Certifying the spin gap of 9,10-anthraquinodimethane in the Hubbard model

The molecule is C₁₆H₁₂, with the SMILES C=C1C2=CC=CC=C2C(=C)C2=CC=CC=C12. Its 16 carbons, numbered in that order, have one π orbital each, and the 18 bonds are 1–2–…–10, 11–12–13–14–15–16, 2–16, 3–8, 9–11 and 11–16. The Hamiltonian is H = −t Σ hᵢⱼ + U Σ nᵢ↑nᵢ↓, where hᵢⱼ = Σσ (c†ᵢσ cⱼσ + h.c.) hops along a bond. Here t = 1 and U = 1, so energies are in units of t.

For 16 π electrons in this finite lattice model, E(M) is the lowest energy with Sᶻ = M, that is, with total spin at least M. Is the ground state a singlet, and by what margin?

Bounds are rounded outwards (lower ones down, upper ones up). Gaps and percentages come from the rounded numbers.

The Hückel levels are ±2.499, ±2, ±1.662, ±1.496, ±1 (twice), ±0.757 and ±0.425, so 16 free electrons close a shell below a gap of 0.850. Atoms 1, 3, 5, 7, 9, 12, 14 and 16 form one sublattice, against eight in the other, so Lieb's theorem gives S = 0, but not the size of the gap.

Free electrons have −21.68 at M = 0 and −20.83 at M = 1. With the interaction, matrix-product states of bond dimension 200 give E(0) ≤ −17.958 and E(1) ≤ −17.262.

The trial states suggest Δ = E(1) − E(0) ≈ 0.696, but a positive lower bound on Δ needs a lower bound on E(1) above −17.958. We minimize ⟨H⟩ over moments for which ⟨A†B⟩ is a positive semidefinite matrix, and verify the dual solution in interval arithmetic. The sector enters as ⟨A†Z⟩ = 0 for Z = Σnᵢ − 16 and, for M = 1, the total Sᶻ − 1. Moments are averaged over particle–hole conjugation and the four permutations of the atoms that preserve H. Rung 0 draws A and B from 1, cᵢσ, nᵢ, nᵢ↑nᵢ↓, cᵢ↑cᵢ↓ and the spins Sᵢ, and each later rung adds a family, all together with adjoints, spin-rotated images and i ↔ j.

rung | added | moments | seconds | E(0) ≥ | E(1) ≥ | Δ ≥ | Δ ≤
0 | – | 174 and 295 | 0.3 | −21.680 | −20.830 | −2.872 | 4.418
1 | nᵢ↓cᵢ↑ on the 16 atoms | 224 and 395 | 0.3 | −18.154 | −17.556 | 0.402 | 0.892
2 | Sᶻᵢcⱼ↑ + S⁻ᵢcⱼ↓ on the 18 bonds | 431 and 824 | 1.1 | −18.049 | −17.411 | 0.547 | 0.787
3 | Sᶻᵢcₖ↑ + S⁻ᵢcₖ↓ on the 26 pairs i, k two bonds apart | 987 and 1964 | 11 | −18.016 | −17.374 | 0.584 | 0.754
4 | nᵢcⱼ↑ on the 18 bonds | 1492 and 3020 | 40 | −18.009 | −17.351 | 0.607 | 0.747
5 | c†ⱼ↓cᵢ↑cᵢ↓ on the 18 bonds | 2125 and 4332 | 74 | −17.987 | −17.325 | 0.633 | 0.725

Rung 1 is the first to prove Δ > 0, and the last bracket is 13% as wide as the expected gap. So the ground state is a singlet, and these bounds put every other spin at least 0.633 higher. The differences of each rung's two lower bounds, 0.598, 0.638, 0.642, 0.658 and 0.662 from rung 1 on, are only estimates. At rung 3, a rotation-invariant mixture with only ⟨S²⟩ ≥ 2 has 987 moments and gives E(1) ≥ −18.015, a loss of 0.641.

Some uncertified moments at rung 5, beside the symmetry-averaged trial states', are:

moment | M = 0, optimum | M = 0, trial | M = 1, optimum | M = 1, trial
⟨Sᶻ₁⟩ | 0.000 | 0.000 | 0.298 | 0.318
⟨Sᶻ₂⟩ | 0.000 | 0.000 | 0.036 | 0.034
⟨Sᶻ₃⟩ | 0.000 | 0.000 | 0.043 | 0.044
⟨Sᶻ₄⟩ | 0.000 | 0.000 | 0.012 | 0.004
⟨Sᶻ₅⟩ | 0.000 | 0.000 | 0.028 | 0.025
⟨h₁₂⟩ | 1.587 | 1.604 | 1.099 | 1.075
⟨h₂₃⟩ | 0.792 | 0.781 | 0.994 | 1.004
⟨h₃₄⟩ | 1.218 | 1.221 | 1.125 | 1.118
⟨h₃₈⟩ | 1.129 | 1.136 | 0.968 | 0.967
⟨h₄₅⟩ | 1.334 | 1.337 | 1.388 | 1.417
⟨h₅₆⟩ | 1.279 | 1.280 | 1.176 | 1.162

For other values of U the first rungs give these lower bounds on Δ.

U | E(0) ≤ | E(1) ≤ | difference | rung 1 | rung 2 | rung 3
2 | −14.799 | −14.225 | 0.574 | −0.222 | 0.186 | 0.270
4 | −10.158 | −9.769 | 0.389 | −1.187 | −0.434 | −0.194
8 | −5.726 | −5.532 | 0.194 | −1.533 | −0.722 | −0.329
16 | −2.970 | −2.875 | 0.095 | −1.054 | −0.490 | −0.168